The saturation field of the spin-3/2 Heisenberg sawtooth chain with biquadratic exchange

Each cell n ∈ ℤ has spins aₙ and bₙ of length 3/2 (ħ = 1), and

H = H₀ − h Sᶻ_total, with H₀ = Σₙ [aₙ·bₙ + bₙ·aₙ₊₁ − 0.5 [aₙ·aₙ₊₁ + (aₙ·bₙ)² + (bₙ·aₙ₊₁)²] + 0.25 (aₙ·aₙ₊₁)²].

Bracket h_sat, the least h at which the polarized state is a ground state.

Bounds, and their ratios to the one-magnon threshold h₁, are rounded outwards (lower ones down, upper ones up). Those ratios and the excesses come from the printed numbers.

The polarized state has ⟨H₀⟩ = 2 × 9/4 − 0.5 × 9/4 − 2 × 0.5 × 81/16 + 0.25 × 81/16 = −27/64 per cell. A magnon (one spin lowered by a step) of momentum k costs an eigenvalue of h + T, where the Hermitian matrix T has

T_aa = −0.375 − 0.375 cos k, T_bb = −0.75, T_ab = 0.375 (1 + e^(−ik)).

With u = cos k, det(h + T) = h(h − 0.375u − 1.125). This is h(h − 1.5) at k = 0 and h(h − 0.75) at k = π. Over all k, the largest root in h occurs at k = 0. Below it a magnon lowers the energy, so h_sat ≥ h₁ = 1.5, where det(h + T) = −0.5625(u − 1).

N magnons that change H₀ by E prove h_sat ≥ −E/N. A site named twice is lowered twice. On Bloch sums of the magnon pairs a₁a₁, a₁b₁, b₁b₁ and b₁a₂ with momentum 0, H₀ changes by [[−0.75, 1.25√3, −3, 1.25√3], [1.25√3, −2.875, 1.25√3, −0.1875], [−3, 1.25√3, −4.5, 1.25√3], [1.25√3, −0.1875, 1.25√3, −2.875]], with lowest level at most −9.1010, so h_sat ≥ 4.5505, above h₁. Each row below limits the span from the first magnon to the last, in sites ordered a₁, b₁, a₂, …, which cramps the larger N.

N | greatest span | states | momentum | mean span | h_sat ≥ | above h₁?
2 | 48 | 98 | 0 | 0.4 | 4.6507 | yes
3 | 24 | 650 | 0 | 0.7 | 5.4590 | yes
4 | 12 | 908 | 0 | 2.4 | 4.9687 | yes
5 | 8 | 956 | 0 | 3.4 | 5.2533 | yes
6 | 6 | 784 | 0 | 4.0 | 5.3952 | yes

The three magnons favour b₁b₁b₁ (40%), a₁b₁b₁ (13%) and b₁b₁a₂ (13%), with the rest spread over other configurations. A matrix-product state of bond dimension 16 has ⟨H₀⟩ ≤ −11.21361 and ⟨Sᶻ⟩ ≥ 1.03316 per cell, which gives h_sat ≥ (−27/64 + 11.21361)/(3 − 1.03316) ≥ 5.4868.

From above, H is the sum of the translates of

K = a₁·b₁ + b₁·a₂ − (1/2) [a₁·a₂ + (a₁·b₁)² + (b₁·a₂)²] + (1/4) (a₁·a₂)² − h[(1/2) (aᶻ₁ + aᶻ₂) + bᶻ₁],

whose polarized state lies below all its states with 1, 2, 3 and 4 magnons beyond h ≈ 1.500, 5.174, 6.2245 and 5.703 respectively (no larger number needs more than the highest of these), so h_sat ≤ 6.225. Longer runs of sites, and added terms that cancel between translates, give these upper bounds:

best cluster tried of each length | equal shares | best terms added | excess over 5.4868 | time
a₁b₁a₂ | 6.225 | 6.225 | 13% | 0.1 s
a₁…b₂ | 8.351 | 5.748 | 4.8% | 0.3 s
b₁…b₃ | 7.283 | 5.623 | 2.5% | 2 s

So 5.4868 ≤ h_sat ≤ 5.623, which is 3.6 to 3.8 times h₁. The lower bound comes from the matrix-product state, and the upper from the row b₁…b₃, by separate certificates that are not printed.

With coupling g on (aₙ·aₙ₊₁)², and 2, 3 and 4 magnons kept within spans of only 32, 16 and 10 sites, which can understate or hide their binding:

g | h₁ | reached at | from 2 to 4 magnons | best upper bound on b₁…b₃
0.125 | 1.5 | k = 0 | 5.4307 (N = 3) | 5.6102
0.375 | 1.5 | k = 0 | 5.4953 (N = 3) | 5.6379
0.5 | 2.25 | k = π | 5.5415 (N = 3) | 5.6555
0.75 | 4.5 | k = π | 5.6838 (N = 3) | 5.7812
1 | 6.75 | k = π | not needed | 6.7501